Density-matrix conditions for a 10-site piece of the triangular lattice in the attractive Hubbard model

The sites, with one orbital each, lie on a triangular grid:

 1   2       3   4
   5   6   7       8
             9  10

The 12 nearest-neighbour bonds are 1–2, 3–4, 5–6–7, 9–10, 1–5, 2–5, 2–6, 3–7, 4–8, 7–9 and 8–10. The Hamiltonian is H = −Σ tᵢⱼhᵢⱼ + U Σ nᵢ↑nᵢ↓, where hᵢⱼ = Σσ (c†ᵢσ cⱼσ + h.c.) hops along a bond. The hopping tᵢⱼ is 2 on 1–2 and 1–5, and 1 on the other bonds, with U = −2.

We bound E₀, the lowest energy of this finite lattice model with 10 electrons and any spin, by minimizing ⟨H⟩ under conditions that every two-electron density matrix obeys. The dual solutions are verified in interval arithmetic.

Bounds are rounded outwards (lower ones down, upper ones up, after a tiny safety margin that can shift even round values). Gaps, gains and their percentages come from the printed numbers.

The one-electron levels are −3.731, −2.072, −1.216, −1, 0, 1 (twice), 1.201, 2.043 and 2.774, so 10 free electrons close a shell below a gap of 1.000. The best determinant found gives E₀ ≤ −21.4368 and a Lanczos vector of spin 0 over 63,504 determinants gives E₀ ≤ −21.9158, a correlation energy of 0.4790.

Averaged over spin rotations and the four permutations of the sites that preserve H, the one- and two-electron density matrices have 1085 distinct entries, which fix ⟨H⟩ and are tied by ⟨Σnᵢ⟩ = 10 and ⟨c†c(Σnᵢ − 10)⟩ = 0. Condition D asks for ⟨A†A⟩ ≥ 0 for every combination A of products cc, which gives blocks of 55 singlet and 45 triplet pairs. Alone, it lets all 45 electron pairs take the ground state of two electrons with the one-body terms divided by 9. That energy is at least −2.1777 for a singlet and −0.6447 for a triplet, so E₀ ≥ 45×(−2.1777) = −97.9965. This puts 6.55 electrons in one orbital.

Q does the same for c†c†, and G for c†c less a constant, with 100 charge and 100 spin operators. T1 and T2 ask for ⟨A†A + AA†⟩ ≥ 0 with A made of ccc or of c†cc, in which three-electron terms cancel; T2 has 1000 spin-½ and 450 spin-3/2 operators. Symmetry splits the blocks further.

conditions | largest block | seconds | E₀ ≥ | gap/correlation energy
DQ | 32 | 0.8 | −90.001 | 14214%
DG | 54 | 1.9 | −22.088 | 36%
DQG | 54 | 2.3 | −22.0090 | 19%
DQG + T1 | 147 | 8.3 | −21.9719 | 12%
DQG + T2 terms within a bond | 54 | 2.1 | −22.0081 | 19%
DQG + T2 terms on any two sites | 148 | 3.4 | −21.9804 | 13%
DQG + T1 + T2 | 448 | 110 | −21.9253 | 2.0%

The optima found violate the missing conditions by these lowest eigenvalues, for A with a unit vector of coefficients over distinct products of spin orbitals.

optimum | Q (singlet, triplet) | G (charge, spin) | T1 (spin ½, 3/2) | T2 (spin ½, 3/2)
D | −3.2, −3.2 | −13, −26 | −4.0, −4.0 | −26, −26
DQ | imposed | −0.40, −4.0 | −0.50, −0.50 | −4.0, −4.0
DG | −0.035, −0.010 | imposed | −0.037, −0.013 | −0.049, −0.024
DQG | imposed | imposed | −0.013, −0.011 | −0.021, −0.011
DQG + T1 | imposed | imposed | imposed | −0.0092, −0.0053

A most violated T2 operator at the DQG optimum has 1%, 38% and 61% of its weight on one, two and three sites. Of the 0.0837 that T1 and T2 gain together, T1 alone brings 44% and T2 within bonds 1%. Taking one block out of DQG lowers its unrounded bound by 67.991 for G's spin block, 0.064 for G's charge block, 0.042 for Q's singlets, 0.011 for D's singlets and 0.009 for Q's triplets, and by under 0.001 for D's triplets. Some of the uncertified optimal moments compare with the symmetry-averaged trial state's as follows.

moment | DQ | DQG | all five | trial state
⟨n₁⟩ | 1.000 | 1.032 | 1.025 | 1.025
⟨n₂⟩ | 1.000 | 0.548 | 0.544 | 0.543
⟨n₃⟩ | 1.000 | 1.164 | 1.169 | 1.171
⟨n₄⟩ | 1.000 | 0.945 | 0.940 | 0.937
⟨n₆⟩ | 1.000 | 1.579 | 1.594 | 1.601
⟨n₁↑n₁↓⟩ | 4.500 | 0.310 | 0.299 | 0.298
⟨n₂↑n₂↓⟩ | 4.500 | 0.104 | 0.099 | 0.098
⟨n₃↑n₃↓⟩ | 4.500 | 0.418 | 0.412 | 0.410
⟨n₄↑n₄↓⟩ | 4.500 | 0.302 | 0.291 | 0.288
⟨n₆↑n₆↓⟩ | 4.500 | 0.669 | 0.669 | 0.671
⟨h₁₂⟩ | 0.000 | 1.286 | 1.296 | 1.297
⟨h₂₅⟩ | 0.000 | 1.068 | 1.071 | 1.071
⟨h₂₆⟩ | 0.000 | 0.510 | 0.499 | 0.497
⟨h₃₄⟩ | 0.000 | 1.289 | 1.303 | 1.306
⟨h₃₇⟩ | 0.000 | 1.068 | 1.071 | 1.072
⟨S₁·S₂⟩ | 0.000 | −0.135 | −0.140 | −0.140
⟨S₂·S₅⟩ | 0.000 | −0.092 | −0.095 | −0.095
⟨S₂·S₆⟩ | 0.000 | −0.021 | −0.023 | −0.023
⟨S₃·S₄⟩ | 0.000 | −0.113 | −0.119 | −0.120
natural occupation 4 | 1.000 | 1.932 | 1.938 | 1.941
natural occupation 5 | 1.000 | 1.925 | 1.933 | 1.938
natural occupation 6 | 1.000 | 0.092 | 0.083 | 0.076
natural occupation 7 | 1.000 | 0.073 | 0.067 | 0.062

As U varies, the first three rungs give these lower bounds.

U | best determinant | trial spin | E₀ ≤ | DQ | DG | DQG | last gap/correlation energy
−4 | −27.866 | 0 | −28.946 | −180.001 | −29.448 | −29.240 | 27%
1 | −13.391 | 0 | −13.516 | −13.941 | −13.576 | −13.545 | 23%
2 | −10.764 | 0 | −11.268 | −12.513 | −11.546 | −11.419 | 30%
4 | −7.145 | 0 | −8.212 | −10.887 | −8.835 | −8.661 | 42%
8 | −4.071 | 0 | −5.177 | −9.005 | −5.928 | −5.777 | 54%
16 | −2.104 | 0 | −2.884 | −6.959 | −3.488 | −3.404 | 67%